Power iteration with two-sided bounds for the quantum Fredrickson–Andersen model on a square

The bonds ⟨ij⟩ are 1–2, 1–4, 2–3, 3–4. Each site is 0 or 1 (excited, at energy δ), and at least one is excited. A site flips with amplitude −g times its number of excited neighbours. Enclose the lowest eigenvalue E₀ for
  (a) g = 2; δ = 3
  (b) g = 2; δ = 1
  (c) g = 3; δ = 1
  (d) g = 1; δ = 1

Bounds are rounded outwards (lower ones down, upper ones up). Percentages come from the rounded numbers as printed.

(a) No off-diagonal element is positive, so by Perron–Frobenius some ground state is nonnegative and has every symmetry. Up to the site permutations (1 2 3 4) and (1 3), the amplitudes (with their weights) are ψ₁ on 1000 (4), ψ₂ on 1100 (4), ψ₃ on 1010 (2), ψ₄ on 1110 (4), ψ₅ on 1111 (1). The weight w counts the configurations that share an amplitude. H is symmetric for the squared norm Σ wψ², and ⟨H⟩ = Σ wψ(Hψ)/Σ wψ². On the amplitudes, H acts as
  (Hψ)₁ = 3ψ₁ − 4ψ₂
  (Hψ)₂ = −4ψ₁ + 6ψ₂ − 4ψ₄
  (Hψ)₃ = 6ψ₃ − 8ψ₄
  (Hψ)₄ = −4ψ₂ − 4ψ₃ + 9ψ₄ − 4ψ₅
  (Hψ)₅ = −16ψ₄ + 12ψ₅

For any positive ψ, E₀ lies between the least and the greatest ratio Hψ/ψ (Collatz–Wielandt), taken entry by entry. A well-chosen constant minus H amplifies the ground state, at least for the first few steps. Apply 7 − H repeatedly, removing common factors. Each row gives valid bounds, rounded outwards, with the first entry that sets each, and the best are kept:
ψ | Hψ | least ratio | greatest ratio
(1, 1, 1, 1, 1) | (−1, −2, −2, −3, −4) | −4.0000 (ψ₅) | −1.0000 (ψ₁)
(8, 9, 9, 10, 11) | (−12, −18, −26, −26, −28) | −2.8889 (ψ₃) | −1.5000 (ψ₁)
(68, 81, 89, 96, 105) | (−120, −170, −234, −236, −276) | −2.6293 (ψ₃) | −1.7647 (ψ₁)
The last ψ has ⟨H⟩ = (−32640 − 55080 − 41652 − 90624 − 28980)/(18496 + 26244 + 15842 + 36864 + 11025) = −4368/1903 ≤ −2.2953.

Hence −2.6293 ≤ E₀ ≤ −2.2953, a gap of 6.3% of the trial energy's depth below the best unsymmetrized configuration (at 3). Numerically (uncertified) E₀ ≈ −2.3227, so the lower bound has 92% of the slack.

(b) Now
  (Hψ)₁ = ψ₁ − 4ψ₂
  (Hψ)₂ = −4ψ₁ + 2ψ₂ − 4ψ₄
  (Hψ)₃ = 2ψ₃ − 8ψ₄
  (Hψ)₄ = −4ψ₂ − 4ψ₃ + 3ψ₄ − 4ψ₅
  (Hψ)₅ = −16ψ₄ + 4ψ₅

Apply 3 − H repeatedly:
ψ | Hψ | least ratio | greatest ratio
(1, 1, 1, 1, 1) | (−3, −6, −6, −9, −12) | −12.0000 (ψ₅) | −3.0000 (ψ₁)
(2, 3, 3, 4, 5) | (−10, −18, −26, −32, −44) | −8.8000 (ψ₅) | −5.0000 (ψ₁)
(16, 27, 35, 44, 59) | (−92, −186, −282, −352, −468) | −8.0572 (ψ₃) | −5.7500 (ψ₁)
(140, 267, 387, 484, 645) | (−928, −1962, −3098, −3744, −5164) | −8.0063 (ψ₅) | −6.6285 (ψ₁)
The last ψ has ⟨H⟩ = −15592112/2016143 ≤ −7.7336.

Hence −8.0063 ≤ E₀ ≤ −7.7336, a gap of 3.1% of the trial energy's depth below the best unsymmetrized configuration (at 1). Numerically E₀ ≈ −7.7494, so the lower bound has 94% of the slack.

(c) Now
  (Hψ)₁ = ψ₁ − 6ψ₂
  (Hψ)₂ = −6ψ₁ + 2ψ₂ − 6ψ₄
  (Hψ)₃ = 2ψ₃ − 12ψ₄
  (Hψ)₄ = −6ψ₂ − 6ψ₃ + 3ψ₄ − 6ψ₅
  (Hψ)₅ = −24ψ₄ + 4ψ₅

Apply 4 − H repeatedly:
ψ | Hψ | least ratio | greatest ratio
(1, 1, 1, 1, 1) | (−5, −10, −10, −15, −20) | −20.0000 (ψ₅) | −5.0000 (ψ₁)
(9, 14, 14, 19, 24) | (−75, −140, −200, −255, −360) | −15.0000 (ψ₅) | −8.3333 (ψ₁)
(111, 196, 256, 331, 456) | (−1065, −2260, −3460, −4455, −6120) | −13.5157 (ψ₃) | −9.5945 (ψ₁)
The last ψ has ⟨H⟩ = −12705360/980200 ≤ −12.9620.

Hence −13.5157 ≤ E₀ ≤ −12.9620, a gap of 4.0% of the trial energy's depth below the best unsymmetrized configuration (at 1). Numerically E₀ ≈ −13.0801, so the lower bound has 79% of the slack.

(d) Now
  (Hψ)₁ = ψ₁ − 2ψ₂
  (Hψ)₂ = −2ψ₁ + 2ψ₂ − 2ψ₄
  (Hψ)₃ = 2ψ₃ − 4ψ₄
  (Hψ)₄ = −2ψ₂ − 2ψ₃ + 3ψ₄ − 2ψ₅
  (Hψ)₅ = −8ψ₄ + 4ψ₅

Apply 2 − H repeatedly:
ψ | Hψ | least ratio | greatest ratio
(1, 1, 1, 1, 1) | (−1, −2, −2, −3, −4) | −4.0000 (ψ₅) | −1.0000 (ψ₁)
(3, 4, 4, 5, 6) | (−5, −8, −12, −13, −16) | −3.0000 (ψ₃) | −1.6666 (ψ₁)
(11, 16, 20, 23, 28) | (−21, −36, −52, −59, −72) | −2.6000 (ψ₃) | −1.9090 (ψ₁)
(43, 68, 92, 105, 128) | (−93, −160, −236, −261, −328) | −2.5653 (ψ₃) | −2.1627 (ψ₁)
(179, 296, 420, 471, 584) | (−413, −708, −1044, −1187, −1432) | −2.5202 (ψ₄) | −2.3072 (ψ₁)
The last ψ has ⟨H⟩ = −5083536/2059848 ≤ −2.4679.

Hence −2.5202 ≤ E₀ ≤ −2.4679, a gap of 1.5% of the trial energy's depth below the best unsymmetrized configuration (at 1). Numerically E₀ ≈ −2.4693, so the lower bound has 97% of the slack.